Three strictly correlated electrons in a power-law dot

In the continuous plane, three electrons have a density ρ ∝ (1 + r²/4)⁻⁴. Pairs at distance d repel with w = 1/d. V is the least mean repulsion of any plan, a joint distribution of the 3 positions with density ρ.

Bounds on V are rounded outwards (lower ones down, upper ones up), and percentages come from the printed numbers unless stated otherwise.

A first bound uses only ∫r²ρ = 3·2 = 6. As Σ_{i<j} d² = 3Σ|r_i|² − |Σr_i|², the mean d² of the 3 pairs is at most 1·6 = 6, and since w is falling and convex in d², V is at least 3 times w at that d²: V ≥ 1.22.

Upper bounds. The mean number N(r) within r is 1, 2 at r = 0.761, 1.33. Cut ρ into 1200 thin annuli of equal weight, deal them into 400 equally likely configurations, optimize each one's angles and rotate it at random. Placing electrons at N(r) = t, 1 + t, 2 + t for 0 < t < 1 gives V ≤ 1.63864, the zigzag t, 2 − t, 2 + t gives 1.57910, and annealing the deal gives 1.56973 (2 s).

Lower bounds. Suppose w ≥ g = u(r) + u(r′) + Σ_{l≤L} K_l(r, r′) cos lθ at all radii and mutual angles θ, where each kernel K_l is positive semidefinite. Summed over all pairs and self-pairs, its term is a sum of squared multipole moments, which average at least those of ρ (zero for l > 0). So V ≥ 2∫ρu + ½∬ρρK₀ − ½Σ∫ρK_l(r, r). A semidefinite program finds g in 18 radial splines, and interval arithmetic checks it everywhere, lowering it slightly where needed. Gaps to the best plan are relative to its repulsion:
L | unknowns | V ≥ | gap | time | g at r = r′ = 1
0 | 171 | 1.42086 | 9.5% | 4 s | 0.500
1 | 342 | 1.56874 | 0.063% | 5 s | 0.673 + 0.192 cos θ
2 | 513 | no gain | 0.063% | 6 s | 0.673 + 0.192 cos θ
3 | 684 | no gain | 0.063% | 6 s | 0.673 + 0.191 cos θ
Terms of g under 0.0005 in size are left out.

So 1.56874 ≤ V ≤ 1.56973. What follows is uncertified. In the best plan, multipole fluctuations account for 22% of the unrounded gap (l = 0) and 23% (l = 1). The rest is any other l, w − g on the plan's pairs, and discretization.

The bound's derivative approximates the Kantorovich potential v = δV/δρ; a trap −v would balance the repulsion. The last three columns are averages over the best plan, for an electron at r and for the count within r:
r | N(r) | ρ | v − v(2.4) | r² × outward force | distance to nearest neighbour | count's variance
0.31 | 0.21 | 0.65 | 1.02 | 0.04 | 1.5 | 0.16
0.56 | 0.61 | 0.53 | 0.884 | 0.18 | 1.3 | 0.24
0.71 | 0.90 | 0.45 | 0.793 | 0.31 | 1.3 | 0.28
0.86 | 1.20 | 0.36 | 0.700 | 0.46 | 1.5 | 0.26
1 | 1.46 | 0.29 | 0.614 | 0.61 | 1.6 | 0.26
1.2 | 1.81 | 0.21 | 0.495 | 0.82 | 1.6 | 0.54
1.4 | 2.09 | 0.15 | 0.386 | 1.02 | 1.6 | 0.41
1.7 | 2.41 | 0.081 | 0.244 | 1.25 | 1.7 | 0.24
2.4 | 2.79 | 0.020 | 0 | 1.60 | 2.5 | 0.16

How closely the rounded series for g follow w at r = r′ = 1:
θ | w | L = 1
15° | 3.831 | 0.858
30° | 1.932 | 0.839
45° | 1.307 | 0.809
60° | 1.000 | 0.769
75° | 0.821 | 0.723
90° | 0.707 | 0.673
105° | 0.630 | 0.623
120° | 0.577 | 0.577
150° | 0.518 | 0.507
180° | 0.500 | 0.481

Each program's dual is a relaxed pair distribution. In any plan 3 + 2⟨Σ_{i<j} cos lθ⟩ is a mean square, but these distributions need to keep it nonnegative only for l ≤ L:
l | L = 1 | plan
1 | 0.2 | 0.2
2 | 0.4 | 0.5
3 | 7 | 7
4 | 1.0 | 2.5
5 | 2.2 | 1.4
6 | 5 | 4

Some of the plan's configurations, as radii and angles from the outermost, with their repulsion before rounding:
1.7 at 0°, 1.5 at 137°, 0.21 at 259°: repulsion 1.54
2.0 at 0°, 1.1 at 123°, 0.38 at 265°: repulsion 1.56
2.2 at 0°, 0.90 at 115°, 0.50 at 266°: repulsion 1.53
2.6 at 0°, 0.75 at 106°, 0.61 at 263°: repulsion 1.46
2.8 at 0°, 0.71 at 104°, 0.63 at 263°: repulsion 1.43